Anticommutators of three-fermion operators for the Hubbard model on an infinite decorated chain of five sites per cell

The number of electrons is free. h is the hopping below for each spin, plus U(n↑ − ½)(n↓ − ½) on each site of one cell. H is the sum of h over all shifts of the site numbers by multiples of 5. Enclose the ground-state energy per cell, e₀, for
  (a) the hopping (−c₁†c₂ − 4c₁†c₆ − 4c₂†c₅ − 2c₃†c₄ − 2c₄†c₅ − c₄†c₆ − c₄†c₈ − c₄†c₉ − c₄†c₁₀ + h.c.), with U = 8, 16, 16, 16, 16 site by site
  (b) the hopping (−c₁†c₂ − 3c₁†c₆ − 4c₂†c₅ − 3c₃†c₄ − c₄†c₅ − c₄†c₆ − 3c₄†c₈ − c₄†c₉ − 3c₄†c₁₀ + h.c.), with U = 8, 24, 24, 24, 8 site by site
  (c) the hopping (−4c₁†c₂ − 2c₁†c₆ − 4c₂†c₅ − 2c₃†c₄ − 4c₄†c₅ − c₄†c₆ − c₄†c₈ − c₄†c₉ − 4c₄†c₁₀ + h.c.), with U = 8, 8, 16, 16, 16 site by site
  (d) the hopping (−2c₁†c₂ − 2c₁†c₆ − 4c₂†c₅ − 2c₃†c₄ − 4c₄†c₅ − c₄†c₆ − c₄†c₈ − 2c₄†c₉ − c₄†c₁₀ + h.c.), with U = 16, 32, 32, 16, 16 site by site

Bounds are rounded outwards (lower ones down, upper ones up). Percentages come from the rounded numbers as printed.

(a) For the annihilator χ of one site and spin, let ζ = 2n − 1 for the opposite spin there. Let η be (U/8)ζχ plus each neighbour's annihilator times a share of that bond's hopping. Then η†η + ηη† is the number r², the sum of the squared coefficients. With A = rχ + η and B = rχ − η, A†A + BB† = 2r(r + K), where K is the site's shares of the bonds plus half its interaction. So K ≥ −r. Take, for one translate of each site,
  at c₆, η = ζc₆ − 2c₁ − (1/2)c₄ − (1/2)c₇ − 2c₁₁, r² = 1 + 4 + 1/4 + 1/4 + 4 = 19/2
  at c₂, η = 2ζc₂ − (1/2)c₁ − 2c₅, r² = 4 + 1/4 + 4 = 33/4
  at c₈, η = 2ζc₈ − (1/2)c₄ − c₉, r² = 4 + 1/4 + 1 = 21/4
  at c₉, η = 2ζc₉ − (1/2)c₄ − c₈ − c₁₀ − (1/2)c₁₁ − (1/2)c₁₃ − (1/2)c₁₄ − (1/2)c₁₅, r² = 4 + 1/4 + 1 + 1 + 1/4 + 1/4 + 1/4 + 1/4 = 29/4
  at c₁₀, η = 2ζc₁₀ − (1/2)c₄ − 2c₇ − c₉, r² = 4 + 1/4 + 4 + 1 = 37/4
Each bond's two shares add up to its hopping, so H is the sum of the K over sites and spins, and e₀ ≥ −2(√38/2 + √33/2 + √21/2 + √29/2 + √37/2) = −√21 − √29 − √33 − √37 − √38 ≥ −27.9595.

For an upper bound, use a product of dimers, between which hopping has mean 0. A dimer with hopping t and repulsions U and U′ has the ground-state energy −√(4t² + (U + U′)²/16), and a lone electron has −U/4. Take the dimers 2–5, 3–4, 6–11, 7–10 and 8–9, repeated every ten sites. Averaging over two cells, e₀ ≤ (−√(64 + 64) − √(16 + 64) − √(64 + 16) − √(64 + 64) − √(16 + 64))/2 = −8√2 − 6√5 ≤ −24.7301.

Hence −27.9595 ≤ e₀ ≤ −24.7301, a gap of 48% of the trial energy's depth below the level of separate atoms (at −18).

(b) Take, for one translate of each site,
  at c₆, η = ζc₆ − (3/2)c₁ − (1/2)c₄ − (1/2)c₇ − (3/2)c₁₁, r² = 1 + 9/4 + 1/4 + 1/4 + 9/4 = 6
  at c₂, η = 3ζc₂ − (1/2)c₁ − 3c₅, r² = 9 + 1/4 + 9 = 73/4
  at c₈, η = 3ζc₈ − (3/2)c₄ − (3/2)c₉, r² = 9 + 9/4 + 9/4 = 27/2
  at c₉, η = 3ζc₉ − (1/2)c₄ − (3/2)c₈ − (1/2)c₁₀ − (1/2)c₁₁ − (3/2)c₁₃ − (1/2)c₁₄ − 2c₁₅, r² = 9 + 1/4 + 9/4 + 1/4 + 1/4 + 9/4 + 1/4 + 4 = 37/2
  at c₁₀, η = ζc₁₀ − c₄ − c₇ − (1/2)c₉, r² = 1 + 1 + 1 + 1/4 = 13/4
So e₀ ≥ −2(√6 + √73/2 + 3√6/2 + √74/2 + √13/2) = −5√6 − √13 − √73 − √74 ≥ −32.9994.

Take the dimers 2–5, 3–4, 6–11, 7–10 and 8–9, repeated every ten sites. Averaging over two cells, e₀ ≤ (−√(64 + 64) − √(36 + 144) − √(36 + 16) − √(64 + 64) − √(36 + 144))/2 = −8√2 − 6√5 − √13 ≤ −28.3356.

Hence −32.9994 ≤ e₀ ≤ −28.3356, a gap of 74% of the trial energy's depth below the level of separate atoms (at −22).

(c) Take, for one translate of each site,
  at c₆, η = ζc₆ − c₁ − (1/2)c₄ − 2c₇ − c₁₁, r² = 1 + 1 + 1/4 + 4 + 1 = 29/4
  at c₂, η = ζc₂ − 2c₁ − (3/2)c₅, r² = 1 + 4 + 9/4 = 29/4
  at c₈, η = 2ζc₈ − (1/2)c₄ − (1/2)c₉, r² = 4 + 1/4 + 1/4 = 9/2
  at c₉, η = 2ζc₉ − (1/2)c₄ − (3/2)c₈ − 2c₁₀ − (1/2)c₁₁ − (1/2)c₁₃ − (1/2)c₁₄ − 2c₁₅, r² = 4 + 1/4 + 9/4 + 4 + 1/4 + 1/4 + 1/4 + 4 = 61/4
  at c₁₀, η = 2ζc₁₀ − 2c₄ − (5/2)c₇ − 2c₉, r² = 4 + 4 + 25/4 + 4 = 73/4
So e₀ ≥ −2(√29/2 + √29/2 + 3√2/2 + √61/2 + √73/2) = −3√2 − 2√29 − √61 − √73 ≥ −31.3673.

Take the dimers 1–2 and 4–10 in every cell, and one electron on each remaining site. Then e₀ ≤ −√(64 + 16) − √(64 + 64) − 4 = −4 − 8√2 − 4√5 ≤ −24.2579.

Hence −31.3673 ≤ e₀ ≤ −24.2579, a gap of 86% of the trial energy's depth below the level of separate atoms (at −16).

(d) Take, for one translate of each site,
  at c₆, η = 2ζc₆ − c₁ − (1/2)c₄ − (1/2)c₇ − c₁₁, r² = 4 + 1 + 1/4 + 1/4 + 1 = 13/2
  at c₂, η = 4ζc₂ − (3/2)c₁ − (5/2)c₅, r² = 16 + 9/4 + 25/4 = 49/2
  at c₈, η = 4ζc₈ − (1/2)c₄ − c₉, r² = 16 + 1/4 + 1 = 69/4
  at c₉, η = 2ζc₉ − c₄ − c₈ − 2c₁₀ − (1/2)c₁₁ − (1/2)c₁₃ − c₁₄ − (1/2)c₁₅, r² = 4 + 1 + 1 + 4 + 1/4 + 1/4 + 1 + 1/4 = 47/4
  at c₁₀, η = 2ζc₁₀ − (1/2)c₄ − (3/2)c₇ − 2c₉, r² = 4 + 1/4 + 9/4 + 4 = 21/2
So e₀ ≥ −2(√26/2 + 7√2/2 + √69/2 + √47/2 + √42/2) = −7√2 − √26 − √42 − √47 − √69 ≥ −36.6416.

Take the dimers 1–2 and 4–5 in every cell, and one electron on each remaining site. Then e₀ ≤ −√(16 + 144) − √(64 + 64) − 8 = −8 − 8√2 − 4√10 ≤ −31.9628.

Hence −36.6416 ≤ e₀ ≤ −31.9628, a gap of 118% of the trial energy's depth below the level of separate atoms (at −28).